The three lowest ³P° levels of C⁴⁺, with the nucleus screened at κ = 0.02

Two electrons move in continuous space around a fixed nucleus of charge 6. In atomic units,
H = p₁²/2 + p₂²/2 − 6exp(−0.02r₁)/r₁ − 6exp(−0.02r₂)/r₂ + 1/r₁₂.
The ³P° sector has L = 1, odd parity and antisymmetry in the positions of 1 and 2. Its continuum starts at E∞, the screened 1s energy of C⁵⁺. Enclose its lowest levels E₁ ≤ E₂ ≤ E₃, relative to the binding energies Bₖ = E∞ − Eₖ, taking the bound on E₄ from a homotopy.

Bounds and the final ranges are rounded outwards (lower ends down, upper ends up), but Ritz values along the path to the nearest. Gaps, shortfalls and margins come from the printed numbers, unless stated otherwise.

The start. Dropping 1/r₁₂ leaves H(0), two electrons in −6exp(−0.02r)/r. Counting nodes in interval arithmetic gives −17.88029934 ≤ E∞ ≤ −17.88029933. Every other orbital lies above −4.4, and twice that exceeds E∞, so below E∞ one electron stays in 1s. Screening raises a level by between 0 and 0.12:
orbital | Coulomb | screened ≥ | Coulomb + 0.12
2p | −4.5000 | −4.3811 | −4.3800
3p | −2.0000 | −1.8825 | −1.8800
4p | −1.1250 | −1.0096 | −1.0050
5p | −0.7200 | −0.6070 | −0.6000
6p | −0.5000 | −0.3901 | −0.3800
7p | −0.3673 | −0.2608 | −0.2473
8p | −0.2813 | −0.1785 | −0.1613
9p | −0.2222 | −0.1235 | −0.1022
Adding E∞, the lowest ³P° levels of H(0) are at least −22.2614 (1s2p), −19.7628 (1s3p), −18.8899 (1s4p), −18.4873 (1s5p), −18.2704 (1s6p), −18.1411 (1s7p), −18.0588 (1s8p) and −18.0038 (1s9p).

The homotopy. H(t) = H(0) + t/r₁₂ increases with t, so a lower bound on a level holds for all later t. Each step picks a t at which level j is still under the known bound ρ on level j + 1, and bounds level j by Temple's inequality, Eⱼ ≥ ⟨H⟩ − σ²/(ρ − ⟨H⟩), for a function of 156 terms with variance σ². It starts from H(0)'s level 6, and rounds each bound down:
t | known | ⟨H(t)⟩ | σ² | new
0.845 | E₆ ≥ −18.1411 | −18.14388 | 5.74e-6 | E₅ ≥ −18.146
1 | E₅ ≥ −18.146 | −18.27444 | 1.33e-5 | E₄ ≥ −18.2746
So the index falls from 6 to 4, and that level's Ritz value at t = 1 is −18.2744.

The lowest Ritz values along the path, in the homotopy's space of 156 terms:
t | E₁ | E₂ | E₃ | E₄ | E₅
0 | −22.2613 | −19.7628 | −18.8898 | −18.4873 | −18.2703
0.25 | −21.9273 | −19.6090 | −18.8020 | −18.4308 | −18.2310
0.5 | −21.6028 | −19.4606 | −18.7176 | −18.3765 | −18.1933
0.75 | −21.2880 | −19.3175 | −18.6363 | −18.3244 | −18.1572
1 | −20.9832 | −19.1799 | −18.5584 | −18.2744 | −18.1227

Temple and Lehmann. Take the bound on E₄ as ρ = −18.2746. No level lies between E₃ and ρ, so (H − E₃)(H + 18.2746) ≥ 0. Any ψ with ⟨H⟩ < −18.2746 and variance σ² then gives E₃ ≥ ⟨H⟩ − σ²/(−18.2746 − ⟨H⟩). Temple's bound uses the third Rayleigh–Ritz function, and Lehmann's the function that maximizes the right-hand side, among
ψ = [w₂P(Ω) + w₁P(Ω − 2)] exp(−6r₁ − 1.6r₂) + w₂P(Ω − 2) exp(−9r₁ − 9r₂) − (1 ↔ 2),
where wⱼ = xⱼ + iyⱼ, and each P(n) is any polynomial of degree n in r₁, r₂, r₁₂ (absent for n < 0). The table gives the Ritz upper bound, that function's variance, the two lower bounds, and the gap from Lehmann to Ritz.
Ω | terms | Ritz | σ² | Temple | Lehmann | gap/B₃ | seconds
1 | 4 | −1.88 | 149 | – | – | – | 0.03
2 | 12 | −18.4139 | 0.734 | −23.7 | −19.22 | 1.2 | 0.2
3 | 28 | −18.5453 | 0.1505 | −19.11 | −18.609 | 0.094 | 0.3
4 | 55 | −18.5575 | 0.0159 | −18.614 | −18.5622 | 0.0069 | 0.6
5 | 96 | −18.55838 | 0.001337 | −18.5631 | −18.55892 | 8.0e-4 | 2
6 | 154 | −18.558424 | 9.22e-5 | −18.55875 | −18.558481 | 8.4e-5 | 3
Up to Ω = 1 the Ritz value exceeds −18.2746, so no lower bound is given. Interval arithmetic certifies −18.558481 ≤ E₃ ≤ −18.558424, and the upper bound gives the scale B₃ ≈ 0.6781.

A certificate of 10 terms:
ψ = (1 − 0.88r₂ + 0.047r₁₂ − 0.26r₂² − 0.026r₁₂² + 0.16r₂³ + 0.0065r₂r₁₂²) w₂ exp(−6r₁ − 1.6r₂) + (−0.032 + 0.02r₂) w₁ exp(−6r₁ − 1.6r₂) + (0.59r₁₂) w₂ exp(−9r₁ − 9r₂) − (1 ↔ 2)
has ⟨H⟩ ≈ −18.5366 and σ² ≈ 0.0228. Subtracting 0.0228/0.262 gives E₃ ≥ −18.624, which is 0.097 B₃ short of the upper bound. Refitting without each term in turn, with unrounded coefficients, multiplies the shortfall by 5.4, 2.7, 1.2, 1.8, 1.2, 10, 1.2, 1.5, 1.3, 1.4.

Where the slack in E₃ is. By quadrature, each range of the larger distance holds these shares of the Ritz function's probability and variance:
max(r₁, r₂) | probability at Ω = 5 | σ² at Ω = 2 | σ² at Ω = 5
below 0.08 | < 0.1% | 4.3% | 33.5%
0.08 to 0.6 | 2.2% | 76.7% | 41.6%
0.6 to 5 | 57.0% | 17.1% | 20.9%
5 to 10 | 40.8% | 1.9% | 3.9%
above 10 | < 0.1% | < 0.1% | 0.1%

Level 2. The lower bound on E₃, rounded down, now serves as ρ = −18.559, with
ψ = [w₂P(Ω) + w₁P(Ω − 2)] exp(−6r₁ − 2.2r₂) + w₂P(Ω − 2) exp(−9r₁ − 9r₂) − (1 ↔ 2).
Ω | terms | Ritz | σ² | Temple | Lehmann | gap/B₂ | seconds
1 | 4 | −18.95 | 0.741 | −20.9 | −20.8 | 1.4 | 0.04
2 | 12 | −19.160 | 0.236 | −19.56 | −19.242 | 0.063 | 0.2
3 | 28 | −19.1789 | 0.0223 | −19.215 | −19.1841 | 0.0040 | 0.3
4 | 55 | −19.17987 | 0.00201 | −19.1832 | −19.18065 | 6.0e-4 | 0.6
5 | 96 | −19.179917 | 1.35e-4 | −19.18014 | −19.180003 | 6.6e-5 | 1
6 | 154 | −19.1799185 | 1.09e-5 | −19.179937 | −19.1799282 | 7.5e-6 | 4
At Ω = 2, by the unrounded values, Lehmann gives up about 0.013 in ⟨H⟩ to cut σ² from 0.236 to 0.0550. So −19.1799282 ≤ E₂ ≤ −19.1799185, and the upper bound gives the scale B₂ ≈ 1.300.

A certificate of 9 terms:
ψ = (1 − 0.66r₂ + 0.077r₁₂ − 0.14r₁r₂ + 0.14r₁r₁₂ − 0.026r₁₂² − 0.19r₂³ + 0.098r₁r₂² − 0.098r₁r₂r₁₂) w₂ exp(−6r₁ − 2.2r₂) − (1 ↔ 2)
has ⟨H⟩ ≈ −19.1771 and σ² ≈ 0.0128. Subtracting 0.0128/0.6181 gives E₂ ≥ −19.198, which is 0.014 B₂ short of the upper bound. Refitted without each term in turn, the shortfall grows by factors of 31, 11, 2.0, 1.3, 1.3, 1.7, 61, 1.3, 1.3.

Uncertified moments of three trial functions for E₂, where a cusp is the mean logarithmic slope of ψ at contact:
function | Ritz, Ω = 2 | Lehmann, Ω = 2 | Ritz, Ω = 6
⟨r₁⟩ = ⟨r₂⟩ | 1.247 | 1.190 | 1.350
⟨r₁₂⟩ | 2.267 | 2.156 | 2.470
⟨1/r₁₂⟩ | 0.5817 | 0.6309 | 0.5395
cusp in r₁ (Kato's value: −6) | −6.015 | −6.000 | −6.000

Level 1. The lower bound on E₂, rounded down, now serves as ρ = −19.18, with
ψ = [w₂P(Ω) + w₁P(Ω − 2)] exp(−6r₁ − 4.2r₂) + w₂P(Ω − 2) exp(−9r₁ − 9r₂) − (1 ↔ 2).
Ω | terms | Ritz | σ² | Temple | Lehmann | gap/B₁ | seconds
0 | 1 | −19.8 | 12.2 | −40 | −40 | 6.5 | 0.02
1 | 4 | −20.80 | 2.40 | −22.3 | −21.38 | 0.19 | 0.04
2 | 12 | −20.964 | 0.734 | −21.38 | −21.006 | 0.014 | 0.2
3 | 28 | −20.9817 | 0.0927 | −21.034 | −20.9846 | 9.3e-4 | 0.3
4 | 55 | −20.98307 | 0.00734 | −20.9872 | −20.98326 | 6.1e-5 | 0.6
5 | 96 | −20.983154 | 5.01e-4 | −20.98344 | −20.983171 | 5.5e-6 | 2
6 | 154 | −20.9831585 | 2.64e-5 | −20.983174 | −20.9831601 | 5.2e-7 | 4
At Ω = 2, by the unrounded values, Lehmann gives up about 0.028 in ⟨H⟩ to cut σ² from 0.734 to 0.122. So −20.9831601 ≤ E₁ ≤ −20.9831585, and the upper bound gives the scale B₁ ≈ 3.103.

A certificate of 8 terms:
ψ = (1 + 1.9r₂ + 0.27r₁₂ − 0.38r₁r₂ + 0.4r₁r₁₂ + 1.9r₂³) w₂ exp(−6r₁ − 4.2r₂) + (−0.068 + 0.15r₁₂) w₁ exp(−6r₁ − 4.2r₂) − (1 ↔ 2)
has ⟨H⟩ ≈ −20.97516 and σ² ≈ 0.03223. Subtracting 0.03223/1.79516 gives E₁ ≥ −20.9932, which is 0.0032 B₁ short of the upper bound. Refitted without each term in turn, the shortfall grows by factors of 33, 28, 3.6, 1.6, 1.6, 30, 1.3, 1.4.

What mattered for E₁. With the space at Ω = 5 restricted in one way at a time, the unrounded bounds lie this far from the unrounded Ritz value at Ω = 6, in units of B₁:
restriction | terms | Ritz above | Lehmann below
full space | 96 | 1.3e-6 | 3.7e-6
without exp(−9r₁ − 9r₂) | 76 | 6.6e-6 | 1.3e-5
no r₁₂ in P | 41 | 6.4e-4 | 0.013
even powers of r₁₂ in P | 60 | 4.2e-5 | 0.0034
P linear in r₁₂ | 68 | 9.0e-6 | 4.1e-4
P quadratic in r₁₂ | 84 | 1.5e-6 | 2.2e-5
only the factor w₂ | 76 | 2.5e-6 | 6.1e-6

What the starting level buys:
start at t = 0 | steps in t | E₄ ≥ | margin over E₃'s upper bound, in B₃
E₄ ≥ −18.4873 | none | −18.4873 | 0.10
E₅ ≥ −18.2704 | 1 | −18.2778 | 0.41
E₆ ≥ −18.1411 | 0.845, 1 | −18.2746 | 0.42
E₇ ≥ −18.0588 | 0.73, 1, 1 | −18.2746 | 0.42
E₈ ≥ −18.0038 | 0.635, 1, 1, 1 | −18.2746 | 0.42

What follows. One unit of energy is about 27.211 eV, and the approximate values come from the lower ends. The last 2 columns show how far each lower bound falls short of the best upper one, divided by that level's scale.
k | Bₖ | ≈ Bₖ in eV | H(0) | Lehmann
1 | 3.1028591 to 3.1028608 | 84.4 | 0.41 | 5.2e-7
2 | 1.2996191 to 1.2996289 | 35.4 | 0.45 | 7.5e-6
3 | 0.678124 to 0.678182 | 18.5 | 0.49 | 8.4e-5
The fourth ³P° level is bound by at most 0.40.